Temple and Schur bounds for Fe₄Gd as a centred tetrahedron

Sites 1, 2, 3, 4 are Fe³⁺ (s = 5/2); site 5 is Gd³⁺ (s = 7/2). H = Σ J Sᵢ·Sⱼ over 10 bonds (model values, cm⁻¹):
J = 12 on 1–3
J = 10 on 1–2, 2–3, 2–4, 3–4
J = 8 on 1–4
J = 1 on 1–5, 2–5, 3–5, 4–5
Bound E(S), the lowest energy of total spin S, and find the ground state's spin.

Bounds are rounded outwards (lower ones down, upper ones up), and the squared elements w and the terms of Schur's sum are rounded up. Errors and differences come from the printed numbers.

With S(…) summing spins, H is H₀ = 8 S₁·S₄ + 10 S(1,4)·S₃ + 10 S(1,3,4)·S₂ + S(1,2,3,4)·S₅ plus V = 2 S₁·S₃. If S(1,4), S(1,3,4) and S(1,2,3,4) have spins a, b and c, H₀ has Kambe's levels ε = −a(a+1) + 4.5 c(c+1) + 0.5 S(S+1) − 165.375. Also 2 S₁·S₃ ≥ −2×(5/2)×(5/2 + 1) = −17.5.

By Weyl, a sector's nth level is at least its nth ε − 17.5; ρ is this bound for n = 2. Its first Kambe state has ⟨H⟩ = η ≥ E, where each bond of V adds J × projection factors × the dot product of the groups it joins. V's squared elements w to other states follow from 6j symbols, and only nonzero ones are listed. Temple gives E ≥ η − Σw/(ρ − η) if η < ρ. The Schur complement gives E ≥ L if L < ρ and Σ w/(ε − 17.5 − L) ≤ η − L.

S = 7/2, 136 multiplets: (a, b, c) = (5, 5/2, 0) at ε = −187.5, (5, 5/2, 1) at −178.5, (5, 7/2, 1) at −178.5, (4, 5/2, 0) at −177.5, …
  η = −187.5 + 2×(1/2)×(−15) = −202.5, and ρ = −196.
  To (4, 5/2, 0) at −177.5: w = 2²×275/144 < 7.639
  Temple: E ≥ −202.5 − 7.639/6.5 ≥ −203.676.
  Schur: L = −203.409 works, as 7.639/8.409 ≤ 0.9085 ≤ 0.909.

S = 5/2, 120 multiplets: (a, b, c) = (5, 5/2, 1) at ε = −182, (5, 7/2, 1) at −182, (4, 3/2, 1) at −172, (4, 5/2, 1) at −172, …
  η = −182 + 2×(1/2)×(−15) = −197. The lowest ε is degenerate, so Weyl's E ≥ −199.5 stands.

Diagonalization certifies −203.02484 ≤ E(7/2) ≤ −203.02483. Errors from that upper end, relative to η − E ≈ −202.5 + 203.02483 = 0.52483, with Schur and Ritz keeping the lowest Kambe states exactly:
  Weyl: ≥ −205 (376%)
  Temple: ≥ −203.676 (124%)
  1 to 3 states: ≥ −203.409 (73%), ≤ −202.5 (100%)
  5 states: ≥ −203.0259 (0.20%), ≤ −203.0231 (0.33%)
  9 states: ≥ −203.02489 (0.011%), ≤ −203.02475 (0.015%)
Second-order perturbation theory, −202.5 − 7.639/10 ≈ −203.264, is too low by 46% of η − E.

For other spins Weyl gives E(9/2) ≥ −191.5 from (5, 5/2, 1), E(3/2) ≥ −184 from (5, 5/2, 2), E(11/2) ≥ −168 from (5, 5/2, 2), and no less for the rest. So S = 7/2 is lowest, by between −199.5 + 203.02483 = 3.52483 and −197 + 203.02484 = 6.02484 cm⁻¹.